Rotating before bounding: a multi-spin Ising model in a transverse field on an open chain of four sites

Each site has a spin ½ with Pauli matrices X, Y, Z, and a string is a product of these. Enclose the lowest eigenvalue E₀ of
  (a) H = 4Z₁Z₂Z₃ + 4Z₂Z₃Z₄ − X₁ − 2X₂ − 2X₃ − X₄
  (b) H = −2Z₁Z₂Z₃ − 2Z₂Z₃Z₄ − X₁ − X₂ − X₃ − X₄

Bounds, including intermediate ones, are rounded outwards (lower ones down, upper ones up). Percentages come from the rounded numbers as printed.

(a) A sum Σ aP of mutually anticommuting strings squares to Σ a², so it is at least −√(Σ a²). Splitting the terms into such groups,
  −2X₂ + 4Z₁Z₂Z₃ ≥ −√(4 + 16) = −2√5
  −2X₃ + 4Z₂Z₃Z₄ ≥ −√(4 + 16) = −2√5
  −X₁ − X₄ ≥ −2 (term by term)
and E₀ ≥ −2 − 4√5 ≥ −10.9443.

A unitary U = exp(iθG/2) keeps the spectrum but changes this bound, so G and θ can be chosen to improve it. A string P that anticommutes with G becomes U†PU = cP + i·sPG, where c = cos θ and s = sin θ. G = Y₁Z₂Z₃ with c = 0.96, s = 0.28 sends
  4Z₁Z₂Z₃ → 3.84Z₁Z₂Z₃ + 1.12X₁, −X₁ → −0.96X₁ + 0.28Z₁Z₂Z₃, −2X₂ → −1.92X₂ − 0.56Y₁Y₂Z₃, −2X₃ → −1.92X₃ − 0.56Y₁Z₂Y₃
and gives H′ = 4.12Z₁Z₂Z₃ + 0.16X₁ + 4Z₂Z₃Z₄ − 1.92X₂ − 0.56Y₁Y₂Z₃ − 1.92X₃ − 0.56Y₁Z₂Y₃ − X₄.
G = Z₂Z₃Y₄ with c = 0.96, s = 0.28 sends
  4Z₂Z₃Z₄ → 3.84Z₂Z₃Z₄ + 1.12X₄, −1.92X₂ → −1.8432X₂ − 0.5376Y₂Z₃Y₄, −0.56Y₁Y₂Z₃ → −0.5376Y₁Y₂Z₃ + 0.1568Y₁X₂Y₄, −1.92X₃ → −1.8432X₃ − 0.5376Z₂Y₃Y₄, −0.56Y₁Z₂Y₃ → −0.5376Y₁Z₂Y₃ + 0.1568Y₁X₃Y₄, −X₄ → −0.96X₄ + 0.28Z₂Z₃Z₄
and gives H″ = 4.12Z₁Z₂Z₃ + 0.16X₁ + 4.12Z₂Z₃Z₄ + 0.16X₄ − 1.8432X₂ − 0.5376Y₂Z₃Y₄ − 0.5376Y₁Y₂Z₃ + 0.1568Y₁X₂Y₄ − 1.8432X₃ − 0.5376Z₂Y₃Y₄ − 0.5376Y₁Z₂Y₃ + 0.1568Y₁X₃Y₄.

Grouping again,
  0.16X₁ − 0.5376Y₁Y₂Z₃ + 0.1568Y₁X₂Y₄ ≥ −0.583
  −1.8432X₂ + 4.12Z₁Z₂Z₃ − 0.5376Y₂Z₃Y₄ ≥ −4.546
  −1.8432X₃ − 0.5376Y₁Z₂Y₃ + 4.12Z₂Z₃Z₄ ≥ −4.546
  0.16X₄ + 0.1568Y₁X₃Y₄ − 0.5376Z₂Y₃Y₄ ≥ −0.583
so E₀ ≥ −10.258.

For an upper bound, use the original H and take these blocks side by side (unnormalized, with Z = 1 on ↑):
  6|↑⟩ + |↓⟩ on site 1, with ⟨X₁⟩ = 12/37, ⟨Z₁⟩ = 35/37
  |↑↑⟩ + 4|↑↓⟩ + 4|↓↑⟩ + |↓↓⟩ on sites 2 and 3, with ⟨X₂⟩ = ⟨X₃⟩ = 8/17, ⟨Z₂Z₃⟩ = −15/17
  6|↑⟩ + |↓⟩ on site 4, with ⟨X₄⟩ = 12/37, ⟨Z₄⟩ = 35/37
A term's mean is the product of its parts' means in the blocks. This gives ⟨H⟩ = 4·(35/37)·(−15/17) + 4·(−15/17)·(35/37) − 12/37 − 2·(8/17) − 2·(8/17) − 12/37 = −5792/629 ≤ −9.2082.

Hence −10.258 ≤ E₀ ≤ −9.2082, a gap of 11% of the trial energy's depth below the spectrum's mean (at 0). Numerically (uncertified) E₀ ≈ −9.4785, so the lower bound has 74% of the slack.

(b) Grouping the terms,
  −X₃ − 2Z₁Z₂Z₃ ≥ −√(1 + 4) = −√5
  −X₄ − 2Z₂Z₃Z₄ ≥ −√(1 + 4) = −√5
  −X₁ − X₂ ≥ −2 (term by term)
and E₀ ≥ −2 − 2√5 ≥ −6.4722.

G = Z₁Y₂Z₃ with c = 0.96, s = −0.28 sends
  −2Z₁Z₂Z₃ → −1.92Z₁Z₂Z₃ + 0.56X₂, −2Z₂Z₃Z₄ → −1.92Z₂Z₃Z₄ + 0.56Z₁X₂Z₄, −X₁ → −0.96X₁ + 0.28Y₁Y₂Z₃, −X₂ → −0.96X₂ − 0.28Z₁Z₂Z₃, −X₃ → −0.96X₃ + 0.28Z₁Y₂Y₃
and gives H′ = −2.2Z₁Z₂Z₃ − 0.4X₂ − 1.92Z₂Z₃Z₄ + 0.56Z₁X₂Z₄ − 0.96X₁ + 0.28Y₁Y₂Z₃ − 0.96X₃ + 0.28Z₁Y₂Y₃ − X₄.
G = Z₂Y₃Z₄ with c = 0.96, s = −0.28 sends
  −2.2Z₁Z₂Z₃ → −2.112Z₁Z₂Z₃ + 0.616Z₁X₃Z₄, −0.4X₂ → −0.384X₂ + 0.112Y₂Y₃Z₄, −1.92Z₂Z₃Z₄ → −1.8432Z₂Z₃Z₄ + 0.5376X₃, 0.56Z₁X₂Z₄ → 0.5376Z₁X₂Z₄ − 0.1568Z₁Y₂Y₃, −0.96X₃ → −0.9216X₃ − 0.2688Z₂Z₃Z₄, 0.28Z₁Y₂Y₃ → 0.2688Z₁Y₂Y₃ + 0.0784Z₁X₂Z₄, −X₄ → −0.96X₄ + 0.28Z₂Y₃Y₄
and gives H″ = −2.112Z₁Z₂Z₃ + 0.616Z₁X₃Z₄ − 0.384X₂ + 0.112Y₂Y₃Z₄ − 2.112Z₂Z₃Z₄ − 0.384X₃ + 0.616Z₁X₂Z₄ + 0.112Z₁Y₂Y₃ − 0.96X₁ + 0.28Y₁Y₂Z₃ − 0.96X₄ + 0.28Z₂Y₃Y₄.

Grouping again,
  −0.96X₁ − 2.112Z₁Z₂Z₃ + 0.616Z₁X₂Z₄ ≥ −2.401
  −0.384X₂ + 0.28Y₁Y₂Z₃ + 0.112Y₂Y₃Z₄ ≥ −0.489
  −0.384X₃ + 0.112Z₁Y₂Y₃ + 0.28Z₂Y₃Y₄ ≥ −0.489
  −0.96X₄ + 0.616Z₁X₃Z₄ − 2.112Z₂Z₃Z₄ ≥ −2.401
so E₀ ≥ −5.78.

For an upper bound, use the original H and start from the state with X₁ = X₂ = X₃ = X₄ = 1. Apply U in turn for
  G = Z₂Z₃Y₄, c₁ = 4/5, s₁ = 3/5
  G = Y₁Z₂Z₃, c₂ = 4/5, s₂ = 3/5
Only products of the fixed strings have nonzero means in the starting state, so ⟨Z₁Z₂Z₃⟩ = s₂ = 3/5, ⟨Z₂Z₃Z₄⟩ = s₁ = 3/5, ⟨X₁⟩ = c₂ = 4/5, ⟨X₂⟩ = ⟨X₃⟩ = c₁c₂ = 16/25, ⟨X₄⟩ = c₁ = 4/5. This gives ⟨H⟩ = −2·(3/5) − 2·(3/5) − 4/5 − 16/25 − 16/25 − 4/5 = −5.28.

Hence −5.78 ≤ E₀ ≤ −5.28, a gap of 9.5% of the trial energy's depth below the spectrum's mean (at 0). Numerically E₀ ≈ −5.3627, so the lower bound has 83% of the slack.